The order of the low levels of NH⁶⁺ at R = 0.4 bohr

Two electrons move in the continuum around fixed nuclei: N and H are a distance R apart, where R = 0.4. In atomic units Ĥ = h₁ + h₂ + 1/r₁₂, with h = −∇²/2 − 7/r_N − 1/r_H. Energies omit the nuclear repulsion, 7/0.4 = 17.5. The point group is C∞v, of whose rotations about the z axis only multiples of 45° are used to sort the states. Levels are numbered 1¹Σ⁺, 2¹Σ⁺, … in each sector. How much of their order can be proved?

Bounds are rounded outwards (lower ones down, upper ones up). Gaps come from the printed numbers.

The states of h below −2.9 are counted by the eigenvalues above 1 of its Birman–Schwinger kernel. Expanding that in 1300 Sturmians, with a bound on the rest, shows that eigenvalue number 15 is at most 0.84, so there are only 14: 6×σ + 3×π + δ. Gaussian orbitals |i⟩ approximate those, and 5×σ + 3×π + δ more allow for correlation. Bounds on their residuals prove h ≥ Σ eᵢ|i⟩⟨i| − 2.9(1 − P), where P projects on all 27. These are the main ones used below, with their radius about the centre of charge, their mean inverse distance from each kind of centre (which shows where they sit) and their e:

orbital | √⟨r²⟩ | ⟨1/r_N⟩ | ⟨1/r_H⟩ | e
1σ | 0.249 | 7.01 | 2.53 | −27.000
2σ | 0.675 | 2.06 | 2.65 | −8.497
1π | 0.719 | 1.88 | 1.56 | −7.628
3σ | 0.870 | 1.83 | 1.17 | −7.261

Without repulsion a configuration has its bare energy, the sum of its e. A state with an electron outside P is only known to lie above −27.000 − 2.9 = −29.900, a ceiling on every bound from these orbitals. Bazley's projection restores part of the repulsion: by Cauchy–Schwarz, 1/r₁₂ is at least the operator that is (Q r₁₂ Q)⁻¹ on a set Q of configurations and 0 elsewhere, so that replacement lowers every level. Here Q holds all 729 products, and the true Ĥ in the same space gives upper bounds (13 s). Each gap is relative to the level's distance below the one-electron ion at −26.998.

level | leading configuration (uncertified) | its bare energy | lower | upper | gap
1¹Σ⁺ | (1σ)² over 99% | −27.000 − 27.000 = −54.000 | −50.039 | −49.753 | 1.3%
1³Σ⁺ | 1σ 2σ 98% | −27.000 − 8.497 = −35.497 | −33.861 | −33.840 | 0.31%
2¹Σ⁺ | 1σ 2σ 97% | −27.000 − 8.497 = −35.497 | −33.604 | −33.527 | 1.2%
1³Π | 1σ 1π 98% | −27.000 − 7.628 = −34.628 | −33.028 | −33.008 | 0.33%
2³Σ⁺ | 1σ 3σ 98% | −27.000 − 7.261 = −34.261 | −32.881 | −32.866 | 0.26%
1¹Π | 1σ 1π 97% | −27.000 − 7.628 = −34.628 | −32.858 | −32.804 | 0.93%
3¹Σ⁺ | 1σ 3σ 97% | −27.000 − 7.261 = −34.261 | −32.683 | −32.626 | 1.0%

The same calculation puts every other level at −29.912 or above, so exactly 3·1 + 1·2 + 2·3 + 1·6 = 17 states lie lower, counting each level's spin and spatial degeneracy. The proved order is 1¹Σ⁺ < 1³Σ⁺ < 2¹Σ⁺ < 1³Π < 2³Σ⁺ < 1¹Π < 3¹Σ⁺. Repulsion puts 2³Σ⁺ below 1¹Π, although 1σ 3σ starts 0.367 above 1σ 1π.

Separate Temple–Lehmann bounds with correlated Gaussians narrow 1¹Σ⁺ to [−49.7624246, −49.7623987], 1³Σ⁺ to [−33.84611, −33.84389] and 1³Π to [−33.01326, −33.01126].

Where one configuration makes up at least half of both a triplet and a singlet of the same symmetry, the best of these enclosures test Hund's rule. The means are those of the pure configuration in each spin:

configuration | levels | ⟨r₁₂⟩ | ⟨1/r₁₂⟩ | singlet − triplet | lower level
1σ 2σ | 1³Σ⁺, 2¹Σ⁺ | 0.697, 0.651 | 1.72, 2.10 | [0.23989, 0.31911] | triplet
1σ 1π | 1³Π, 1¹Π | 0.718, 0.674 | 1.68, 1.96 | [0.15326, 0.20926] | triplet
1σ 3σ | 2³Σ⁺, 3¹Σ⁺ | 0.831, 0.812 | 1.43, 1.74 | [0.183, 0.255] | triplet